The transverse-field Ising model on a polyhedron of 16 triangles and 1 quadrilateral, at Γ = 1

With Pauli matrices on 11 sites, H = C − Γ Σ Xᵢ and C = Σ J ZᵢZⱼ over 26 bonds:
J = 1 on the path 1–2–…–11, 1–3, 1–6, 2–6, 2–7, 2–8, 3–5, 3–8, 3–10, 4–6, 5–10, 5–11, 6–11, 7–9, 7–11, 8–10, 9–11
Bound the lowest energy E₀.

Bounds are rounded outwards (lower ones down, upper ones up), and the values g(b) are rounded down before they are summed. Errors come from the printed bounds.

C is least, −10, in 18 configurations, such as {1,2,4,5,7,10} down, which frustrates 1–2, 2–7, 3–8, 4–5, 5–10, 6–11, 8–9, 9–11. So −10 − 11×1 = −21 ≤ E₀ ≤ −11, the energy with every X = 1. Give each site half of its bonds' energy, of size at most ½Σ|J|. Xᵢ anticommutes with that, so E₀ ≥ −2×√(1² + 1.5²) − √(1² + 2²) − 6×√(1² + 2.5²) − 2×√(1² + 3²) ≥ −28.322. That ignores frustration. Sharing out only 0.15C, and bounding the rest by C's minimum, E₀ ≥ −0.85×10 − 2×√(1² + 0.225²) − √(1² + 0.3²) − 6×√(1² + 0.375²) − 2×√(1² + 0.45²) ≥ −20.196.

No off-diagonal element is positive, so E₀ ≥ min Hψ/ψ over configurations, for any ψ > 0 (Barta). Take ψ = r^(C/2) with r = 0.755. If flipping site i raises C by 2bᵢ, then Hψ/ψ = Σ g(bᵢ) with g(b) = −b/2 − 0.755ᵇ, which is at least −3.186 at b = 6, −2.746 at 5, −2.325 at 4, −1.931 at 3, −1.571 at 2, −1.255 at 1, −1 at 0, −0.825 at −1, −0.755 at −2, −0.824 at −3, −1.078 at −4, −1.577 at −5, −2.4 at −6. The worst configuration at each value of C:
C | configurations | down spins of the worst | Hψ/ψ
−10 | 18 | {1,2,4,5,7,10} | 2g(4) + 2g(3) + 6g(1) + g(0) ≥ −17.042
−8 | 92 | {2,3,6,9} | 3g(4) + g(3) + 4g(1) + 3g(−1) ≥ −16.401
−6 | 212 | {3,6,9} | 2g(6) + g(4) + 2g(1) + 6g(−1) ≥ −16.157
−4 | 316 | {3,6,7} | g(6) + g(4) + g(3) + 3g(1) + 3g(−1) + g(−2) + g(−3) ≥ −15.261
−2 | 342 | {1,4,5,7} | g(5) + 2g(3) + g(2) + g(1) + g(0) + 2g(−1) + g(−2) + 2g(−3) ≥ −14.487
0 | 276 | {2,3,6} | 2g(4) + g(3) + 2g(1) + 3g(−1) + 2g(−3) + g(−4) ≥ −14.292
2 | 238 | {3,6} | 2g(6) + 2g(1) + 2g(−1) + 4g(−3) + g(−4) ≥ −14.906
4 | 236 | {1,4,7} | g(5) + 2g(3) + g(0) + g(−1) + 2g(−2) + 3g(−3) + g(−5) ≥ −13.992
6 | 142 | {3,9} | g(6) + g(4) + 4g(−1) + 4g(−3) + g(−6) ≥ −14.507
8 | 68 | {6,7} | g(4) + g(3) + 4g(−1) + g(−2) + 2g(−3) + g(−5) + g(−6) ≥ −13.936
10 | 58 | {2,4} | g(5) + g(3) + g(−1) + 2g(−2) + 3g(−3) + g(−4) + 2g(−5) ≥ −13.716
12 | 20 | {7,9} | g(3) + g(2) + 2g(−1) + 4g(−3) + g(−4) + g(−5) + g(−6) ≥ −13.503
14 | 10 | {3} | g(6) + 2g(−1) + 4g(−3) + g(−4) + 2g(−5) + g(−6) ≥ −14.764
16 | 12 | {7} | g(5) + g(−2) + 5g(−3) + g(−4) + 2g(−5) + g(−6) ≥ −14.253
18 | 2 | {9} | g(4) + 6g(−3) + 2g(−5) + 2g(−6) ≥ −15.223
20 | 4 | {1} | g(3) + 2g(−3) + 3g(−4) + 5g(−5) ≥ −14.698
26 | 2 | {} | 2g(−3) + g(−4) + 6g(−5) + 2g(−6) ≥ −16.988
So Barta's bound is E₀ ≥ −17.042.

The eigenvector certifies −15.01619 ≤ E₀ ≤ −15.01618. It has mean X ≈ 0.74, and weight ≈ 0.24 on the 18 minima of C. Optimized Barta and Rayleigh bounds, with sizes counted after symmetry, and errors from that upper end relative to the 4.01618 that it gains below −11:
  log ψ ∝ C (1 parameter): −17.038 (50%) and −14.789 (5.7%)
  a weight per bond (8 parameters): −16.494 (37%) and −14.870 (3.6%)
  + ZᵢZⱼ at distance 2 (19 parameters, 0.1 s): −15.658 (16%) and −14.990 (0.65%)
  + all ZᵢZⱼ (20 parameters): −15.599 (15%) and −14.994 (0.55%)
  + any function of each bᵢ (33 parameters, 0.2 s): −15.244 (5.7%) and −15.0099 (0.16%)
Minimizing ⟨H⟩ subject only to ⟨O†O⟩ ≥ 0 needs no enumeration. It gives −15.670 (16%; 65 moments) with O spanned by 1 and single Paulis, −15.670 (16%; 186 moments) with bond ZZ too and −15.082 (1.6%; 1458 moments, 2 s) with all bond strings.

The two simple lower bounds at other fields, each retuned, with wC shared out among the sites and the rest bounded by C's minimum:
Γ | w | anticommutation ≥ | r | Barta ≥ | E₀ ≤
0.25 | 0.05 | −12.56 | 0.591 | −11.31 | −10.49
3 | 0.5 | −40.56 | 0.8757 | −36.33 | −34.72
10 | 1 | −113.15 | 0.9543 | −111.37 | −110.59